Consistent marginals for the spin-½ Heisenberg chain with a Dzyaloshinskii–Moriya term

Each site n ∈ ℤ has a spin Sₙ of length ½ (ħ = 1), and

H = Σₙ [Sₙ·Sₙ₊₁ + SᶻₙSˣₙ₊₁ − SˣₙSᶻₙ₊₁].

Bound the ground-state energy per site, e, by requiring a cluster's density matrix to look translation invariant.

Gaps and percentages come from the printed, rounded numbers, unless stated otherwise.

On S₁…S₄, sharing each term equally among its copies gives

K = (1/3) (S₁·S₂ + S₂·S₃ + S₃·S₄ + Sᶻ₁Sˣ₂ − Sˣ₁Sᶻ₂ + Sᶻ₂Sˣ₃ − Sˣ₂Sᶻ₃ + Sᶻ₃Sˣ₄ − Sˣ₃Sᶻ₄),

whose translates add up to H. The lowest of the 16 levels of K is −0.688904. The lowest is a root of 576λ³ + 144λ² − 164λ + 7. So e ≥ −0.6890 (bounds are verified and rounded outwards). Averaged over translations, the true state has the same reduced density matrix (marginal) on S₁S₂S₃ and S₂S₃S₄, and minimizing ⟨K⟩ under that condition raises the bound to −0.6404. To see what matters, each row below requires one more operator to have the same mean on all its copies in the cluster. Each was picked for its gain and simplicity, from up to 13 tried at that step.

operator | copies' means in the previous optimal density matrix | e ≥ | part of the full gain so far
SʸₙSʸₙ₊₁ | −0.22, −0.07, −0.22 | −0.6404 | 100%

The multipliers of these conditions add terms that cancel between translates. Rounded, they give the certificate

K′ = 0.35 S₁·S₂ + 0.3 S₂·S₃ + 0.35 S₃·S₄ + 0.35 (Sᶻ₁Sˣ₂ − Sˣ₁Sᶻ₂) + 0.3 (Sᶻ₂Sˣ₃ − Sˣ₂Sᶻ₃) + 0.35 (Sᶻ₃Sˣ₄ − Sˣ₃Sᶻ₄) − 0.3 Sʸ₁Sʸ₂ + 0.6 Sʸ₂Sʸ₃ − 0.3 Sʸ₃Sʸ₄.

The lowest of the 16 levels of K′ is −0.6425. The lowest is a root of 100λ³ + 25λ² − 33λ − 5. So e ≥ −0.6425. The last row's −0.6404 uses the multipliers before rounding, in a separate certificate.

On S₁…S₅, equal shares give −0.6175, and equal marginals on S₁…S₄ and S₂…S₅ give −0.5988.

operator | copies' means in the previous optimal density matrix | e ≥ | part of the full gain so far | lost if only this row is dropped (from unrounded values)
SʸₙSʸₙ₊₁ | −0.184, −0.115, −0.115, −0.184 | −0.6020 | 83% | under 0.1%
SʸₙSʸₙ₊₂ | 0.048, 0.058, 0.048 | −0.6009 | 89% | under 0.1%
Sₙ·Sₙ₊₁ | −0.378, −0.367, −0.367, −0.378 | −0.6007 | 90% | 10%
SᶻₙSˣₙ₊₁ − SˣₙSᶻₙ₊₁ | −0.238, −0.218, −0.218, −0.238 | −0.5988 | 100% | 10%

Rounded, the multipliers of these conditions give

K″ = 0.15 S₁·S₂ + 0.35 S₂·S₃ + 0.35 S₃·S₄ + 0.15 S₄·S₅ + 0.15 (Sᶻ₁Sˣ₂ − Sˣ₁Sᶻ₂) + 0.35 (Sᶻ₂Sˣ₃ − Sˣ₂Sᶻ₃) + 0.35 (Sᶻ₃Sˣ₄ − Sˣ₃Sᶻ₄) + 0.15 (Sᶻ₄Sˣ₅ − Sˣ₄Sᶻ₅).

The multiplier of SʸₙSʸₙ₊₁ rounds to zero. The multiplier of SʸₙSʸₙ₊₂ rounds to zero. The lowest of the 32 levels of K″ is −0.59931. So e ≥ −0.5994. The last row's −0.5988 uses the multipliers before rounding, in a separate certificate.

Matrix-product states of bond dimension χ give e ≤ −0.536 (χ = 2), −0.564 (χ = 4), −0.567 (χ = 8) and −0.568 (χ = 16 to 32). The best product state found has −0.354, so the correlation energy is about 0.214. The table's three lower bounds impose no condition, equal means for the terms of H, and equal marginals. The gap from the third to −0.568 is given relative to the correlation energy.

cluster | states | no condition | terms of H | marginals | gap | time
S₁S₂ | 4 | −0.958 | −0.958 | −0.958 | 182% | 0.01 s
S₁S₂S₃ | 8 | −0.6404 | −0.6404 | −0.6404 | 34% | 0.01 s
S₁…S₄ | 16 | −0.6890 | −0.6404 | −0.6404 | 34% | 0.01 s
S₁…S₅ | 32 | −0.6175 | −0.5988 | −0.5988 | 14% | 0.02 s
S₁…S₆ | 64 | −0.639 | −0.5988 | −0.5988 | 14% | 0.09 s
S₁…S₇ | 128 | −0.606 | −0.586 | −0.586 | 8.4% | 2 s

Hence −0.586 ≤ e ≤ −0.568. The lower bound comes from the marginals on S₁…S₇, by a separate certificate that is not printed. On S₁…S₇, operators outside H add nothing to the digits of −0.586.

uncertified mean | optimum on 4 spins | on 7 | trial state
Sₙ·Sₙ₊₁ | −0.398 | −0.362 | −0.351
SᶻₙSˣₙ₊₁ − SˣₙSᶻₙ₊₁ | −0.243 | −0.223 | −0.217
SʸₙSʸₙ₊₁ | −0.155 | −0.139 | −0.134

The optimum has entropy under 0.01 bits on S₁…S₄ but 1.00 on S₁S₂S₃, a drop that no translation-invariant state can have. On S₁…S₇ the drop is 0.34 bits.

With coefficient g on O = SᶻₙSˣₙ₊₁ − SˣₙSᶻₙ₊₁, equal marginals within S₁…S₆ and freshly optimized trial states with χ ≤ 16 give:

g | e ≥ | e ≤ | product state | gap | ⟨O⟩ at the optimum | in the trial state
0.25 | −0.477 | −0.452 | −0.258 | 13% | −0.076 | −0.072
0.5 | −0.505 | −0.478 | −0.280 | 14% | −0.141 | −0.134
1 | −0.5988 | −0.568 | −0.354 | 14% | −0.228 | −0.217
1.5 | −0.725 | −0.688 | −0.451 | 16% | −0.272 | −0.259
2 | −0.867 | −0.823 | −0.559 | 17% | −0.294 | −0.280